Interstitial ordering on the triangular lattice, with V₁, V₂, V₃, V₄ and V₅

The infinite triangular lattice consists of the integer points (x, y), with metric R² = x² + xy + y². Each site has an occupation n = 0 or 1, and H = Σ V nᵢnⱼ, counting each pair once, with couplings labelled by symmetry class. The particles model guest atoms in one gallery of a layered host, ignoring any lower symmetry of the host.

class | R² | example | pairs per site
1 | 1 | (0,0) to (1,0) | 3
2 | 3 | (0,0) to (1,1) | 3
3 | 4 | (0,0) to (2,0) | 3
4 | 7 | (0,0) to (2,1) | 6
5 | 9 | (0,0) to (3,0) | 3

Bound the least energy per site E₀ at each filling θ from 0 to 1/2, for (V₁, V₂, V₃, V₄, V₅) = (4, 2, 1, 2, 1) and (10, 1, 1, −1, 1).

With spatial averages θ = ⟨n⟩ and P = ⟨nᵢnⱼ⟩, the energy per site is E = 3V₁P₁ + 3V₂P₂ + 3V₃P₃ + 6V₄P₄ + 3V₅P₅. An inequality that holds in every state of a small cluster can be averaged over all the cluster's symmetry images. That makes it a linear constraint on these moments in any configuration, periodic or not. Below, a, b, c, … are the values on a cluster's sites, in order, and brackets give the classes of their pairs. Coexisting domains of two structures attain the chord between their points (θ, E). Kanamori's method proves a chord to be E₀ by writing E minus the chord as a sum of nonnegative terms.

For (4, 2, 1, 2, 1), E = 12P₁ + 6P₂ + 3P₃ + 12P₄ + 3P₅. A search of periodic cells suggests these structures, with moments (θ, P₁, P₂, P₃, P₄, P₅):
I: the empty lattice; (0, 0, 0, 0, 0, 0); E = 0
II: particles only at (0,0), with periods (2,2), (−2,4) (12-site 2√3×2√3 cell); (1/12, 0, 0, 0, 0, 0); E = 0
III: particles only at (0,0), (0,2), with periods (2,2), (−2,4) (12-site 2√3×2√3 cell); (1/6, 0, 0, 1/12, 0, 0); E = 1/4
IV: particles only at (0,0), with periods (2,0), (0,2) (4-site 2×2 cell); (1/4, 0, 0, 1/4, 0, 0); E = 3/4
V: particles only at (0,0), (0,1), (2,1), (0,3), with periods (2,2), (−2,4) (12-site 2√3×2√3 cell); (1/3, 1/18, 1/18, 1/4, 1/18, 1/18); E = 31/12
VI: particles only at (0,0), (1,0), (2,0), (3,0), (1,2), with periods (2,2), (−2,4) (12-site 2√3×2√3 cell); (5/12, 1/9, 1/9, 1/3, 1/9, 1/9); E = 14/3
VII: particles only where y ≡ 0 mod 2 (2-site cell); (1/2, 1/6, 1/6, 1/2, 1/6, 1/6); E = 7

Chord I–II is exact, as E = 12P₁ + 6P₂ + 3P₃ + 12P₄ + 3P₅ ≥ 0.
On the 12-site cluster a (0,−1), b (1,−1), c (2,−1), d (−1,0), e (0,0), f (1,0), g (2,0), k (−1,1), l (0,1), m (1,1), o (−1,2), p (0,2), add these lines, whose means follow the arrows:
  −(a + b + c + d + e + f + g + k + l + m + o + p) → −12θ
  ab + ad + ae + bc + be + bf + cf + cg + de + dk + ef + ek + el + fg + fl + fm + gm + kl + ko + lm + lo + lp + mp + op → 24P₁
  af + ak + bd + bg + bl + ce + cm + dl + em + eo + fk + fp + gl + kp + mo → 15P₂
  ac + al + bk + bm + cl + df + do + eg + ep + fo + gp + km → 12P₃
  ag + am + ao + bo + bp + cd + ck + cp + dm + dp + gk + go → 12P₄
  ap + co + dg → 3P₅
Over 2¹² states the least sum is −1, so L₁ = 1 − 12θ + 24P₁ + 15P₂ + 12P₃ + 12P₄ + 3P₅ ≥ 0.
Chord II–III is exact, as E − (3θ − 1/4) = (1/4)L₁ + 6P₁ + (9/4)P₂ + 9P₄ + (9/4)P₅ ≥ 0.
On the 8-site cluster a (0,−1), b (1,−1), c (−1,0), d (0,0), e (1,0), f (2,0), g (−1,1), k (0,1), add:
  −(a + b + c + d + e + f + g + k) → −8θ
  ab + ac + ad + bd + be + cd + cg + de + dg + dk + ef + ek + gk → 13P₁
  ae + ag + bc + bf + bk + ck + eg + fk → 8P₂
  ak + bg + ce + df → 4P₃
  af + fg → 2P₄
  cf → P₅
Over 2⁸ states the least sum is −1, so L₂ = 1 − 8θ + 13P₁ + 8P₂ + 4P₃ + 2P₄ + P₅ ≥ 0.
Chord III–IV is exact, as E − (6θ − 3/4) = (3/4)L₂ + (9/4)P₁ + (21/2)P₄ + (9/4)P₅ ≥ 0.
On a (1,0), b (2,0), c (−1,1), d (0,3) [ab in class 1; ac in 2; ad, bc, bd, cd in 4], the integer N = a+b+c+d has ⟨N⟩ = 4θ and ⟨N²⟩ = 4θ + 2P₁ + 2P₂ + 8P₄, so (N−1)(N−2) ≥ 0 gives L₃ = 1 − 4θ + P₁ + P₂ + 4P₄ ≥ 0.
On a (2,−1), b (−1,0), c (0,0), d (1,1) [bc in 1; ac, ad, cd in 2; ab, bd in 4], N = a+b+c+d has ⟨N⟩ = 4θ and ⟨N²⟩ = 4θ + 2P₁ + 6P₂ + 4P₄, so (N−1)(N−2) ≥ 0 gives L₄ = 1 − 4θ + P₁ + 3P₂ + 2P₄ ≥ 0.
On the parallelogram a (0,−1), b (−1,0), c (2,0), d (1,1) [ab, cd in 1; ac, ad, bd in 4; bc in 5], N = a+b+c+d has ⟨N⟩ = 4θ and ⟨N²⟩ = 4θ + 4P₁ + 6P₄ + 2P₅, so (N−1)(N−2) ≥ 0 gives L₅ = 1 − 4θ + 2P₁ + 3P₄ + P₅ ≥ 0.
On the rhombus a (0,0), b (1,0), c (0,1), d (1,1) [ab, ac, bc, bd, cd in 1; ad in 2], N = a+b+c+d has ⟨N⟩ = 4θ and ⟨N²⟩ = 4θ + 10P₁ + 2P₂, so (N−1)(N−2) ≥ 0 gives L₆ = 1 − 4θ + 5P₁ + P₂ ≥ 0.
On a (1,0), b (2,0), c (3,0), d (0,1), e (3,1), f (0,2), g (0,3), k (1,3), add:
  −2(a + b + c + d + e + f + g + k) → −16θ
  ab + ad + bc + ce + df + fg + gk → 7P₁
  af + bd + be + fk → 4P₂
  ac + bf + dg + ek → 4P₃
  ae + ag + bg + bk + cd + cf + ck + dk + ef + eg → 10P₄
  ak + cg + de → 3P₅
Over 2⁸ states the least sum is −3, so L₇ = 3 − 16θ + 7P₁ + 4P₂ + 4P₃ + 10P₄ + 3P₅ ≥ 0.
Chord IV–V is exact, as E − (22θ − 19/4) = (1/4)L₃ + (5/8)L₄ + (3/4)L₅ + (7/8)L₆ + (3/4)L₇ ≥ 0.
On the sites of L₁, add:
  −4(a + b + c + d + e + f + g + k + l + m + o + p) → −48θ
  ab + ad + ae + bc + be + bf + cf + cg + de + dk + ef + ek + el + fg + fl + fm + gm + kl + ko + lm + lo + lp + mp + op → 24P₁
  af + ak + bd + bg + bl + ce + cm + dl + em + eo + fk + fp + gl + kp + mo → 15P₂
  ac + al + bk + bm + cl + df + do + eg + ep + fo + gp + km → 12P₃
  ag + am + ao + bo + bp + cd + ck + cp + dm + dp + gk + go → 12P₄
  ap + co + dg → 3P₅
Over 2¹² states the least sum is −10, so L₈ = 10 − 48θ + 24P₁ + 15P₂ + 12P₃ + 12P₄ + 3P₅ ≥ 0.
Chord V–VI is exact, as E − (25θ − 23/4) = (1/4)L₃ + (5/8)L₄ + (9/4)L₅ + (1/8)L₆ + (1/4)L₈ ≥ 0.
On the sites of L₇, add:
  −3(a + b + c + d + e + f + g + k) → −24θ
  ab + ad + bc + ce + df + fg + gk → 7P₁
  af + bd + be + fk → 4P₂
  ac + bf + dg + ek → 4P₃
  ae + ag + bg + bk + cd + cf + ck + dk + ef + eg → 10P₄
  ak + cg + de → 3P₅
Over 2⁸ states the least sum is −6, so L₉ = 6 − 24θ + 7P₁ + 4P₂ + 4P₃ + 10P₄ + 3P₅ ≥ 0.
Chord VI–VII is exact, as E − (28θ − 7) = (1/4)L₃ + (5/8)L₄ + (3/4)L₅ + (7/8)L₆ + (3/4)L₉ ≥ 0.

So at chemical potential μ the ground state has θ = 1/12 for 0 < μ < 3, θ = 1/6 for 3 < μ < 6, θ = 1/4 for 6 < μ < 22, θ = 1/3 for 22 < μ < 25 and θ = 5/12 for 25 < μ < 28. A linear program at fixed θ also bounds E₀, starting from the range that the one-site moment leaves each term alone (Fréchet's inequalities). The table gives its bound at the θ of II, III, IV, V, VI and VII as larger clusters are admitted, and the worst gap there, relative to the 2 by which VII beats a random arrangement with the same θ, which has E = 9.

θ | 1/12 | 1/6 | 1/4 | 1/3 | 5/12 | 1/2 | gap
each term alone (Fréchet) | 0 | 0 | 0 | 0 | 0 | 0 | 350%
plus L on ≤ 4 sites | 0 | 0 | 0 | 42/23 | 84/23 | 126/23 | 76%
plus L on ≤ 8 sites | 0 | 1/4 | 3/4 | 31/12 | 14/3 | 7 | 0
plus L on ≤ 12 sites | 0 | 1/4 | 3/4 | 31/12 | 14/3 | 7 | 0

For (10, 1, 1, −1, 1), E = 30P₁ + 3P₂ + 3P₃ − 6P₄ + 3P₅. The candidates are:
I: θ = 0, E = 0
VIII: particles only where 2x − y ≡ 0 mod 7 (7-site √7×√7 cell); (1/7, 0, 0, 0, 1/14, 0); E = −3/7
IX: particles only where x − y ≡ 0 mod 4 (4-site cell); (1/4, 0, 1/12, 1/12, 1/12, 0); E = 0
X: particles only at (0,0), (3,0), (1,1), (0,2), (2,2), (2,3), with periods (4,0), (0,4) (16-site 4×4 cell); (3/8, 1/16, 3/16, 1/8, 3/16, 1/16); E = 15/8
XI: particles only where x − y ≡ 0, 1 mod 4 (4-site cell); (1/2, 1/6, 1/3, 1/6, 1/3, 1/6); E = 5

On a (−1,−1), b (0,0), c (1,0), d (0,1) [bc, bd, cd in 1; ab in 2; ac, ad in 4], N = b+c+d−a has ⟨N⟩ = 2θ and ⟨N²⟩ = 4θ + 6P₁ − 2P₂ − 4P₄, so N(N−1) ≥ 0 gives L₁₀ = θ + 3P₁ − P₂ − 2P₄ ≥ 0.
Chord I–VIII is exact, as E + 3θ = 3L₁₀ + 21P₁ + 6P₂ + 3P₃ + 3P₅ ≥ 0.
On the centred hexagon a (1,0), b (2,0), c (0,1), d (1,1), e (2,1), f (0,2), g (1,2), add:
  −(a + b + c + d + e + f + g) → −7θ
  ab + ac + ad + bd + be + cd + cf + de + df + dg + eg + fg → 12P₁
  ae + af + bc + bg + cg + ef → 6P₂
  ag + bf + ce → 3P₃
Over 2⁷ states the least sum is −1, so L₁₁ = 1 − 7θ + 12P₁ + 6P₂ + 3P₃ ≥ 0.
Chord VIII–IX is exact, as E − (4θ − 1) = 3L₁₀ + L₁₁ + 9P₁ + 3P₅ ≥ 0.
On the centred triangle a (0,0), b (3,0), c (1,1), d (0,3) [ac, bc, cd in 2; ab, ad, bd in 5], N = a+b−c+d has ⟨N⟩ = 2θ and ⟨N²⟩ = 4θ − 6P₂ + 6P₅, so N(N−1) ≥ 0 gives L₁₂ = θ − 3P₂ + 3P₅ ≥ 0.
On the sites of L₁₁, add:
  −2(a + b + c + e + f + g) − 3d → −15θ
  2(ad + bd + cd + de + df + dg) + ab + ac + be + cf + eg + fg → 18P₁
  ae + af + bc + bg + cg + ef → 6P₂
  ag + bf + ce → 3P₃
Over 2⁷ states the least sum is −3, so L₁₃ = 1 − 5θ + 6P₁ + 2P₂ + P₃ ≥ 0.
On a (0,−1), b (2,−1), c (−1,0), d (0,0), e (1,0), f (2,0), g (−1,1), k (1,1), add:
  a + b + g + k → 4θ
  ac + ad + be + bf + cd + cg + dg + ef + ek + fk → 10P₁
  ag + bk − (ae + bd + dk + eg) → −2P₂
  −(ab + gk) → −2P₃
  −(af + bc + ck + fg) − 2(ak + bg) → −8P₄
Over 2⁸ states the least sum is 0, so L₁₄ = 2θ + 5P₁ − P₂ − P₃ − 4P₄ ≥ 0.
On a cluster of 18 sites, optimized weights (not listed), checked on all 2¹⁸ states, give L₁₅ = 8 − 33θ + 62P₁ + 7P₂ + 8P₃ − 12P₄ + 7P₅ ≥ 0.
Chord IX–X is exact, as E − (15θ − 15/4) = (3/8)L₁₀ + (9/16)L₁₂ + (9/4)L₁₃ + (3/4)L₁₄ + (3/16)L₁₅ ≥ 0.
On the straight row a (−1,0), b (0,0), c (1,0), d (2,0) [ab, bc, cd in 1; ac, bd in 3; ad in 5], N = a+b+c+d has ⟨N⟩ = 4θ and ⟨N²⟩ = 4θ + 6P₁ + 4P₃ + 2P₅, so (N−1)(N−2) ≥ 0 gives L₁₆ = 1 − 4θ + 3P₁ + 2P₃ + P₅ ≥ 0.
On the sites of L₁₁, add:
  −3(a + b + c + e + f + g) − 5d → −23θ
  2(ad + bd + cd + de + df + dg) + ab + ac + be + cf + eg + fg → 18P₁
  ae + af + bc + bg + cg + ef → 6P₂
  ag + bf + ce → 3P₃
Over 2⁷ states the least sum is −6, so L₁₇ = 6 − 23θ + 18P₁ + 6P₂ + 3P₃ ≥ 0.
Chord X–XI is exact, as E − (25θ − 15/2) = (5/6)L₁₂ + (3/2)L₁₄ + (1/2)L₁₆ + (7/6)L₁₇ ≥ 0.
So θ = 1/7 for −3 < μ < 4, θ = 1/4 for 4 < μ < 15 and θ = 3/8 for 15 < μ < 25. At θ = 1/2 the linear program's bound, with Fréchet's inequalities always kept, drops from 5 to 615/137 without L₁₂, 9/2 without L₁₄, 39/8 without L₁₆ and 38/9 without L₁₇. No other single L matters there.

The searches whose results were kept took 2 s.